Two-sided bounds on the ionization energies of thiirane

Thiirane, C₂H₄S, has the SMILES C1CS1, whose order numbers its heavy atoms. The conformer taken has these (x, y, z) in Å and their images under x → −x and y → −y: C1 (0, −0.75, 0.06), S3 (0, 0, −1.56), H on C1 (−0.91, −1.25, 0.36). Ĥ is the Coulomb Hamiltonian of 10 electrons (22 more are frozen) in 9 orbitals: 7a₁² 1a₂² 4b₂² 8a₁² 3b₁² of Hartree–Fock (RHF) in cc-pVDZ, and the span of their 4 most occupied MP2 natural virtuals. Its rounded integrals define a finite-basis problem, not the continuum one. Energies are in eV, with totals counted from E(RHF) = −475.570 Eh. The Fock levels are 7a₁ −16.50, 1a₂ −14.75 (52% on H), 4b₂ −11.92 (55% on S3), 8a₁ −11.80 (38% on S3), 3b₁ −9.38 (92% on S3), 5b₂ 7.00 (41% on S3), 9a₁ 11.41, 6b₂ 15.77 and 4b₁ 17.99. Percentages are uncertified weights of orbitals on atoms (all H together) and, below, of vectors in excitations i → a of the RHF determinant (only the largest are listed).

ψ is the lowest of 1374 ¹A₁ states (in C₂v). Bound the vertical ionization energies I₁ ≤ I₂ ≤ …, counted within each symmetry, to ²B₁, ²A₁ and ²B₂ states of C₂H₄S⁺ in the same orbitals, with trial spaces of up to n + 1 holes and n particles (1h, 2h1p, …) and sharp floors under higher levels. Bounds are rounded outwards. Widths are taken from the printed bounds; other table entries, intermediate steps and diagnostics use unrounded values.

As exceptions, the intervals for I + ε and comparisons between bounds come from the printed numbers. In the tables, the Ritz value θ₁ is an upper bound, and so is rounded up.

A converged Temple bound fixes ψ's energy at −1.7537. Counted from there, Ritz values θ_j are upper bounds on I_j. Let W be the Gram matrix of their residuals, with W₁₁ = σ₁². Let β_m be level m + 1, rounded down after an untimed diagonalization and proved by a Cholesky factorization, so that I_(m+1) ≥ β_m. If θ_m < β_m, the eigenvalues of the m×m matrix θ_j δ_jk − W_jk/√((β_m − θ_j)(β_m − θ_k)) are lower bounds on I₁ to I_m (Lehmann; Temple for m = 1).

²B₁ has 2208 states, beginning with 94% 3b₁ hole, 93% 4b₂ 3b₁ → 5b₂, 62% 4b₂ 3b₁ → 5b₂ and 77% 8a₁ 3b₁ → 9a₁, and β₁ = 18.87, β₂ = 20.90 and β₃ = 22.54. The bare 3b₁ hole has θ = 9.376 + 1.754, and 17% of its variance is from 2h1p terms; its largest part is 12% 4b₂ 8a₁ 3b₁ → 5b₂ 9a₁. At 4h3p, θ₁ = 9.205, θ₂ = 18.893, W₁₁ = 1.965, W₂₂ = 0.9558 and |W₁₂| = 0.008320. Temple gives I₁ ≥ 9.205 − 1.965/(18.87 − 9.205) ≈ 9.00. For m = 2 the diagonal is 9.205 − 1.965/11.695 = 9.04 and 18.893 − 0.9558/2.007 = 18.42, and the coupling 0.008320/√(11.695×2.007) = 0.00172, so I₁ ≥ 9.03 and I₂ ≥ 18.41.
space | size | ms | θ₁ | σ₁ | I₁ ≥ (m = 1) | I₁ ≥ (m = 2) | I₁ ≥ (m = 3) | I₂ without β₁
1h | 1 | 5 | 11.14 | 8.17 | 2.50 | – | – | –
2h1p | 26 | 12 | 10.58 | 7.14 | 4.41 | −15.87 | −244 | [6.25, 19.90]
3h2p | 202 | 14 | 9.26 | 2.16 | 8.76 | 0.98 | 4.70 | [8.96, 19.54]
4h3p | 727 | 86 | 9.21 | 1.40 | 9.00 | 9.03 | 9.05 | [18.62, 18.90]
5h4p | 1481 | 430 | 9.1761 | 0.273 | 9.1683 | 9.1696 | 9.1704 | [18.789, 18.883]
6h5p | 2006 | 870 | 9.1754 | 0.115 | 9.1739 | 9.1742 | 9.1743 | [18.8777, 18.8783]
At 5h4p, m = 3 is 1.4 times as tight as Temple. At 2h1p, m = 3 is 41 times looser than Temple.

²A₁ has 2212 states, beginning with 95% 8a₁ hole, 92% 7a₁ hole, 93% 1a₂ 3b₁ → 5b₂ and 72% 1a₂ 3b₁ → 5b₂, and β₁ = 16.17, β₂ = 20.66 and β₃ = 20.86. The bare 8a₁ hole has θ = 11.801 + 1.754, and 23% of its variance is from 2h1p terms; its largest part is 10% 4b₂ 8a₁ 3b₁ → 5b₂ 4b₁. At 2h1p, Temple gives I₁ ≥ 12.989 − 6.278²/(16.17 − 12.989) ≈ 0.59.
space | size | ms | θ₁ | σ₁ | I₁ ≥ (m = 1) | I₁ ≥ (m = 2) | I₁ ≥ (m = 3) | I₂ without β₁
1h | 2 | 9 | 13.56 | 7.61 | −8.59 | −9.62 | – | [5.77, 18.26]
2h1p | 27 | 9 | 12.99 | 6.28 | 0.59 | 4.36 | – | [7.85, 17.40]
3h2p | 203 | 10 | 12.00 | 2.09 | 10.94 | 11.45 | – | [14.89, 16.29]
4h3p | 728 | 54 | 11.94 | 1.16 | 11.62 | 11.78 | 10.68 | [15.82, 16.20]
5h4p | 1484 | 360 | 11.921 | 0.303 | 11.899 | 11.910 | 11.910 | [16.139, 16.173]
6h5p | 2009 | 900 | 11.9201 | 0.0844 | 11.9183 | 11.9192 | 11.9192 | [16.1684, 16.1706]
At 6h5p, m = 3 is 2.0 times as tight as Temple. At 4h3p, m = 3 is 3.9 times looser than Temple.

²B₂ has 2212 states, beginning with 95% 4b₂ hole, 90% 3b₁² → 5b₂, 54% 8a₁² → 5b₂ and 49% 4b₂² → 5b₂, and β₁ = 18.16, β₂ = 21.80 and β₃ = 22.98. The bare 4b₂ hole has θ = 11.918 + 1.754, and 6.7% of its variance is from 2h1p terms; its largest part is 12% 7a₁ 4b₂ 8a₁ → 5b₂ 6b₂. At 2h1p, Temple gives I₁ ≥ 13.484 − 7.163²/(18.16 − 13.484) ≈ 2.51.
space | size | ms | θ₁ | σ₁ | I₁ ≥ (m = 1) | I₁ ≥ (m = 2) | I₁ ≥ (m = 3)
1h | 1 | 5 | 13.68 | 7.51 | 1.10 | – | –
2h1p | 27 | 9 | 13.49 | 7.16 | 2.51 | −5.49 | −135
3h2p | 201 | 9 | 12.19 | 1.68 | 11.71 | 10.82 | −3.16
4h3p | 731 | 53 | 12.17 | 1.39 | 11.84 | 11.96 | 11.98
5h4p | 1481 | 350 | 12.1388 | 0.170 | 12.1338 | 12.1357 | 12.1360
6h5p | 2011 | 1000 | 12.1386 | 0.111 | 12.1364 | 12.1372 | 12.1373
At 5h4p, m = 3 is 1.8 times as tight as Temple. At 3h2p, m = 3 is 32 times looser than Temple.

The best bounds, including those from β, compare with Koopmans' theorem (ε is the Fock level, as rounded) as follows, for the distinct tabulated levels enclosed to within 2 eV:
state | largest part | I | width/I | Koopmans' −ε | I + ε
1 ²B₁ | 94% 3b₁ hole | [9.1743, 9.1754] | 0.012% | 9.38 | [−0.2057, −0.2046]
1 ²A₁ | 95% 8a₁ hole | [11.9192, 11.9201] | 0.0076% | 11.80 | [0.1192, 0.1201]
1 ²B₂ | 95% 4b₂ hole | [12.1373, 12.1386] | 0.011% | 11.92 | [0.2173, 0.2186]
2 ²A₁ | 92% 7a₁ hole | [16.17, 16.1706] | 0.0037% | 16.50 | [−0.3300, −0.3294]
2 ²B₁ | 93% 4b₂ 3b₁ → 5b₂ | [18.8777, 18.8783] | 0.0032% | – | –